Replacing the long-range repulsion in a 10-dot piece of the triangular lattice by a short-range lower bound

The dots, with one orbital each, lie on a triangular grid:

   1           2
 3   4   5   6   7   8
   9          10

The 13 nearest-neighbour bonds are 3–4–5–6–7–8, 1–3, 1–4, 2–6, 2–7, 3–9, 4–9, 6–10 and 7–10. The Hamiltonian is H = −t Σ hᵢⱼ + U Σ nᵢ↑nᵢ↓ + Σ Vᵢⱼnᵢnⱼ, where hᵢⱼ = Σσ (c†ᵢσ cⱼσ + h.c.) hops along a bond. Here t = 1 and U = 6, so energies are in units of t. The last sum has each pair of dots once. At r spacings apart, Vᵢⱼ is 1.6/r rounded to 0.01.

E₀ is the lowest energy of this finite extended Hubbard model with four electrons. How much of the repulsion can a short-range model keep, while staying below it as an operator?

Bounds are rounded outwards (lower ones down, upper ones up), and the uniform repulsion W is rounded down. Errors come from the printed numbers.

Up to one-body terms the repulsion is ½Σᵢⱼ Vᵢⱼnᵢnⱼ, with Vᵢᵢ = U. Its rows for inequivalent dots are:
dot 1: 6.00, 0.53, 1.60, 1.60, 0.92, 0.60, 0.44, 0.35, 0.92, 0.46
dot 2: 0.53, 6.00, 0.44, 0.60, 0.92, 1.60, 1.60, 0.92, 0.46, 0.92
dot 3: 1.60, 0.44, 6.00, 1.60, 0.80, 0.53, 0.40, 0.32, 1.60, 0.44
dot 4: 1.60, 0.60, 1.60, 6.00, 1.60, 0.80, 0.53, 0.40, 1.60, 0.60
dot 5: 0.92, 0.92, 0.80, 1.60, 6.00, 1.60, 0.80, 0.53, 0.92, 0.92
dot 6: 0.60, 1.60, 0.53, 0.80, 1.60, 6.00, 1.60, 0.80, 0.60, 1.60
dot 7: 0.44, 1.60, 0.40, 0.53, 0.80, 1.60, 6.00, 1.60, 0.44, 1.60
dot 8: 0.35, 0.92, 0.32, 0.40, 0.53, 0.80, 1.60, 6.00, 0.35, 0.92

Put xᵢ = nᵢ − ρᵢ, with ρ = (0.42, 0.34, 0.55, 0.53, 0.14, 0.46, 0.56, 0.24, 0.42, 0.34) rounded from the symmetry-averaged density of H's numerical ground state, so that Σxᵢ = 0; all eigenvalues below are on such neutral vectors. If V − W is positive semidefinite on them, dropping ½x·(V − W)x can only lower the energy. This is Onsager's argument, and it leaves the repulsion W and a one-body potential. The simpler model's ground state, tried in the full H, also gives an upper bound. A uniform on-site W can be as large as V's least eigenvalue, 3.849, whose charge pattern is (0.14, 0.07, 0.03, −0.52, 0.51, −0.56, 0.27, −0.17, 0.14, 0.07). With W = 3.84, the dropped term's mean in H's numerical ground state is spread over V's eigenvectors as follows.

eigenvalue v | ⟨x²⟩ along it | ½(v − 3.84)⟨x²⟩
3.849 | 0.3382 | 0.002
3.999 | 0.3909 | 0.031
4.069 | 0.4202 | 0.048
4.230 | 0.3909 | 0.076
4.976 | 0.2299 | 0.131
5.010 | 0.2985 | 0.175
5.150 | 0.2942 | 0.193
5.826 | 0.2040 | 0.203
8.707 | 0.0223 | 0.054

A small semidefinite program then chooses, for each of two ranges, a W that is positive semidefinite on neutral vectors and makes that mean nearly least, and V − W ⪰ 0 is checked exactly after rounding. The table has one entry of each symmetry class where some W isn't 0.

dot or pair | V | W on-site | W up to one bond
1 | 6.00 | 3.84 | 5.02
2 | 6.00 | 4.34 | 4.97
3 | 6.00 | 4.26 | 5.33
4 | 6.00 | 3.98 | 4.58
5 | 6.00 | 3.57 | 4.50
6 | 6.00 | 3.62 | 5.04
7 | 6.00 | 3.63 | 4.98
8 | 6.00 | 4.76 | 4.88
1–3 | 1.60 | 0 | 0.80
1–4 | 1.60 | 0 | 0.46
2–6 | 1.60 | 0 | 0.69
2–7 | 1.60 | 0 | 0.63
3–4 | 1.60 | 0 | 0.62
4–5 | 1.60 | 0 | 0.44
5–6 | 1.60 | 0 | 0.57
6–7 | 1.60 | 0 | 0.71
7–8 | 1.60 | 0 | 0.60

Each interacting model's energy is certified by Cholesky factorization in every spin sector, in about 0.3 s. The best determinant found gives −3.694, which is 0.746 above the last row's upper bound. Errors are measured from that bound, as shares of this correlation energy.

W | largest eigenvalue of V − W | dropped term's mean in H's state | Σ⟨nᵢ↑nᵢ↓⟩ in the simpler model | E₀ ≥ | E₀ ≤ | lower bound's error
none (Hartree) | 8.71 | 5.883 | 0.41 | −11.036 | −3.090 | 884%
uniform on-site | 4.87 | 0.913 | 0.19 | −5.398 | −4.387 | 128%
on-site | 4.70 | 0.700 | 0.19 | −5.185 | −4.386 | 100%
up to one bond | 2.22 | 0.126 | 0.18 | −4.571 | −4.435 | 18%
all of V | 0.00 | 0.000 | 0.18 | −4.441 | −4.440 | –

Cutting V off in the fluctuations x, while keeping the one-body potential, isn't safe. Taking U alone or U and the bonds' Vᵢⱼ as W leaves least eigenvalues of −2.15 and −1.92 in V − W, and gives energies of about −2.601 and −4.246, both above E₀.